One electron on the bare nuclei of C₄H₆O₃ (SMILES CC(C=O)C(=O)O)

The 13 nuclei of C₄H₆O₃ are fixed by this idealized Z-matrix, in bohr and degrees:
C1
C2 C1 2.9
C3 C2 2.85 C1 111
O4 C3 2.3 C2 124 C1 −15
C5 C2 2.85 C1 111 C3 125
O6 C5 2.3 C2 127 C1 −125
O7 C5 2.55 C2 113 C1 60
H8 C1 2.05 C2 111 C3 175
H9 C1 2.05 C2 111 C3 55
H10 C1 2.05 C2 111 C3 −65
H11 C2 2.05 C1 110 H8 60
H12 C3 2.1 C2 116 C1 170
H13 O7 1.85 C5 105 C2 180
One nonrelativistic electron in ℝ³ has H = −½Δ − Σ Zᵢ/rᵢ in atomic units. We enclose the deepest levels of this ion, C₄H₆O₃⁵³⁺.

Bounds are rounded outwards (lower ones down, upper ones up). Percentages come from the printed numbers.

Near a nucleus Z, the other 12 attract by Φ + U₁ + U₂ + …, where the multipole Uₗ has the angular mean square (Mₗrˡ)²/(2l+1), so M₁ is the field. Its 1s level should be near e = −Z²/2 − Φ. Distances are shown rounded, but all sums use them unrounded.
C1: Φ = 6/2.9 + 2×6/4.74 + 8/5.27 + 8/6.65 + 8/5.51 + 3×1/2.05 + 1/4.08 + 1/6.64 + 1/7.15 ≈ 10.773, so e ≈ −28.773. The fields, 0.71 from C2, 0.29 from O4, 0.27 from C3, 0.27 from C5 and 8 more, combine to M₁ = 1.46; M₂ = 0.238 and M₃ = 0.186.
C2: Φ = 6/2.9 + 2×6/2.85 + 8/4.55 + 8/4.62 + 8/4.51 + 3×1/4.11 + 1/2.05 + 1/4.22 + 1/6.05 ≈ 13.165, so e ≈ −31.165. The fields, 0.74 from C3, 0.74 from C5, 0.71 from C1, 0.39 from O7 and 8 more, combine to M₁ = 0.855; M₂ = 0.295 and M₃ = 0.263.
C3: Φ = 6/4.74 + 6/2.85 + 8/2.3 + 6/4.72 + 8/5.35 + 8/6.997 + 1/6.52 + 1/5.16 + 1/5.30 + 1/3.90 + 1/2.1 + 1/8.23 ≈ 12.148, so e ≈ −30.148. The fields, 1.5 from O4, 0.74 from C2, 0.28 from O6, 0.27 from C5 and 8 more, combine to M₁ = 1.15; M₂ = 0.753 and M₃ = 0.360.
O4: Φ = 6/5.27 + 6/4.55 + 6/2.3 + 6/6.73 + 8/7.37 + 8/8.90 + 1/7.28 + 1/4.94 + 1/5.50 + 1/5.56 + 1/3.81 + 1/10.2 ≈ 9.002, so e ≈ −41.002. The fields, 1.1 from C3, 0.29 from C2, 0.22 from C1, 0.15 from O6 and 8 more, combine to M₁ = 2.01; M₂ = 0.579 and M₃ = 0.220.
C5: Φ = 6/4.74 + 6/2.85 + 6/4.72 + 8/6.73 + 8/2.3 + 8/2.55 + 2×1/5.23 + 1/6.53 + 1/4.002 + 1/5.18 + 1/3.52 ≈ 13.710, so e ≈ −31.710. The fields, 1.5 from O6, 1.2 from O7, 0.74 from C2, 0.27 from C3 and 8 more, combine to M₁ = 0.178; M₂ = 0.805 and M₃ = 0.457.
O6: Φ = 6/6.65 + 6/4.62 + 6/5.35 + 8/7.37 + 6/2.3 + 8/4.20 + 1/7.38 + 1/8.37 + 1/6.67 + 1/5.82 + 1/5.08 + 1/4.18 ≈ 9.935, so e ≈ −41.935. The fields, 1.1 from C5, 0.45 from O7, 0.28 from C2, 0.21 from C3 and 8 more, combine to M₁ = 2.17; M₂ = 0.608 and M₃ = 0.223.
O7: Φ = 6/5.51 + 6/4.51 + 6/6.997 + 8/8.90 + 6/2.55 + 8/4.20 + 1/4.98 + 1/7.39 + 1/6.19 + 1/5.01 + 1/7.59 + 1/1.85 ≈ 9.806, so e ≈ −41.806. The fields, 0.92 from C5, 0.45 from O6, 0.30 from C2, 0.29 from H13 and 8 more, combine to M₁ = 1.87; M₂ = 0.471 and M₃ = 0.194.

Cutting space into disjoint balls and their exterior, with Neumann conditions, lowers every level. For a nucleus alone in a ball of radius d, the slopes of hydrogen's regular s and p solutions at Zd give floors, in units of Z²: O (d = 0.7) has its first two levels above −0.503×64 and −0.181×64; C (d = 0.8) has its first two levels above −0.509×36 and −0.193×36; H (d = 0.5) has no level under −3.056. In C5's ball the others attract by at most Σ Z/(distance − 0.8) ≈ 6/3.94 + 6/2.05 + 6/3.92 + 8/5.93 + 8/1.5 + 8/1.75 + 2×1/4.43 + 1/5.73 + 1/3.20 + 1/4.38 + 1/2.72, which rounds up to 18.8. The exterior's potential is harmonic, so it is lowest on some ball's surface. For each ball, here are that attraction, the floors under its first two levels, and the floor under the potential on its surface.
ball | others | first | second | surface
C1 | 13.8 | −32.2 | −20.8 | −21.3
C2 | 17.3 | −35.7 | −24.3 | −24.8
C3 | 16.3 | −34.7 | −23.3 | −23.8
O4 | 11.1 | −43.3 | −22.7 | −22.6
C5 | 18.8 | −37.2 | −25.8 | −26.3
O6 | 12.3 | −44.5 | −23.9 | −23.8
O7 | 12.1 | −44.3 | −23.7 | −23.6
H11 (the worst H) | 15.0 | −18.1 | – | −17.0
So at most 7 levels lie under ρ = −26.3, set by C5's surface, and the ground energy is at least −44.5, against −1458 for the united atom.

With that count, Temple's lower bound lies about σ²/(−26.3 − e) under the energy of a trial function with variance σ². A plain 1s has σ² ≈ M₁²/Z² + 9M₂²/2Z⁴ + 45M₃²/Z⁶. The factor 1 + Σ Uₗ(1/(lZ²) + r/((l+1)Z)), over l ≤ L, cancels those multipoles and gains about 9M₁²/4Z⁴ + 15M₂²/2Z⁶ + 525M₃²/8Z⁸.
C1: σ² ≈ 1.46²/36 + 0.238²/288 + 0.186²/1037 ≈ 0.059, and with every remainder bounded it is at most 0.060, costing 0.060/2.47 = 0.024. Polarizing gains 0.0037 + 9.1×10⁻⁶ + 1.4×10⁻⁶, and leaves σ² ≤ 0.00057, 0.00018, 0.00014 for L = 1, 2, 3.
C2: σ² ≈ 0.855²/36 + 0.295²/288 + 0.263²/1037 ≈ 0.021, and with every remainder bounded it is at most 0.021, costing 0.021/4.87 = 0.0043. Polarizing gains 0.0013 + 1.4×10⁻⁵ + 2.7×10⁻⁶, and leaves σ² ≤ 0.00037, 0.00011, 2.2×10⁻⁵ for L = 1, 2, 3.
C3: σ² ≈ 1.15²/36 + 0.753²/288 + 0.360²/1037 ≈ 0.039, and with every remainder bounded it is at most 0.040, costing 0.040/3.85 = 0.010. Polarizing gains 0.0023 + 9.1×10⁻⁵ + 5.1×10⁻⁶, and leaves σ² ≤ 0.0023, 0.00026, 8.6×10⁻⁵ for L = 1, 2, 3.
O4: σ² ≈ 2.01²/64 + 0.579²/910 + 0.220²/5825 ≈ 0.064, and with every remainder bounded it is at most 0.064, costing 0.064/14.7 = 0.0044. Polarizing gains 0.0022 + 9.6×10⁻⁶ + 1.9×10⁻⁷, and leaves σ² ≤ 0.00057, 5.2×10⁻⁵, 4.0×10⁻⁵ for L = 1, 2, 3.
C5: σ² ≈ 0.178²/36 + 0.805²/288 + 0.457²/1037 ≈ 0.0033, and with every remainder bounded it is at most 0.0035, costing 0.0035/5.41 = 0.00065. Polarizing gains 5.5×10⁻⁵ + 0.00010 + 8.2×10⁻⁶, and leaves σ² ≤ 0.0026, 0.00027, 2.9×10⁻⁵ for L = 1, 2, 3.
O6: σ² ≈ 2.17²/64 + 0.608²/910 + 0.223²/5825 ≈ 0.074, and with every remainder bounded it is at most 0.075, costing 0.075/15.6 = 0.0048. Polarizing gains 0.0026 + 1.1×10⁻⁵ + 1.9×10⁻⁷, and leaves σ² ≤ 0.00066, 6.8×10⁻⁵, 5.4×10⁻⁵ for L = 1, 2, 3.
O7: σ² ≈ 1.87²/64 + 0.471²/910 + 0.194²/5825 ≈ 0.055, and with every remainder bounded it is at most 0.055, costing 0.055/15.5 = 0.0035. Polarizing gains 0.0019 + 6.3×10⁻⁶ + 1.5×10⁻⁷, and leaves σ² ≤ 0.00038, 3.9×10⁻⁵, 3.0×10⁻⁵ for L = 1, 2, 3.

Lehmann's method treats the 7 functions together: if (H−λ)(H−ρ) is negative on the span of m of them, m levels lie between λ and ρ. Terms between sites are bounded by Cauchy–Schwarz. This and Ritz's upper bounds take 1.0 s of interval arithmetic. The table has each level's enclosure without polarization, its widths before rounding as L grows, and the best enclosure.
level | near | L=0 | widths at L=1, 2, 3 | best | width/Φ
1 | O6 | [−41.9394, −41.9345] | 4×10⁻⁵, 4×10⁻⁶, 3×10⁻⁶ | [−41.937195, −41.937191] | 4×10⁻⁵%
2 | O7 | [−41.8093, −41.8057] | 2×10⁻⁵, 2×10⁻⁶, 2×10⁻⁶ | [−41.807638, −41.807635] | 3×10⁻⁵%
3 | O4 | [−41.0063, −41.0019] | 4×10⁻⁵, 3×10⁻⁶, 2×10⁻⁶ | [−41.004190, −41.004187] | 3×10⁻⁵%
4 | C5 | [−31.71018, −31.70953] | 0.0005, 5×10⁻⁵, 7×10⁻⁶ | [−31.709706, −31.709698] | 6×10⁻⁵%
5 | C2 | [−31.1696, −31.1652] | 8×10⁻⁵, 2×10⁻⁵, 5×10⁻⁶ | [−31.166556, −31.166550] | 5×10⁻⁵%
6 | C3 | [−30.159, −30.148] | 0.0006, 7×10⁻⁵, 2×10⁻⁵ | [−30.15049, −30.15046] | 0.0002%
7 | C1 | [−28.798, −28.772] | 0.0002, 7×10⁻⁵, 5×10⁻⁵ | [−28.77671, −28.77665] | 0.0006%

The O levels spread over at least 0.933, from O6 up to O4. The C levels spread over at least 2.93, from C5 up to C1. To more digits C1's e is in [−28.7729328, −28.7729327], so level 7 lies between 0.00371 and 0.00378 below it. The balls' −44.5 was 6.1% too low.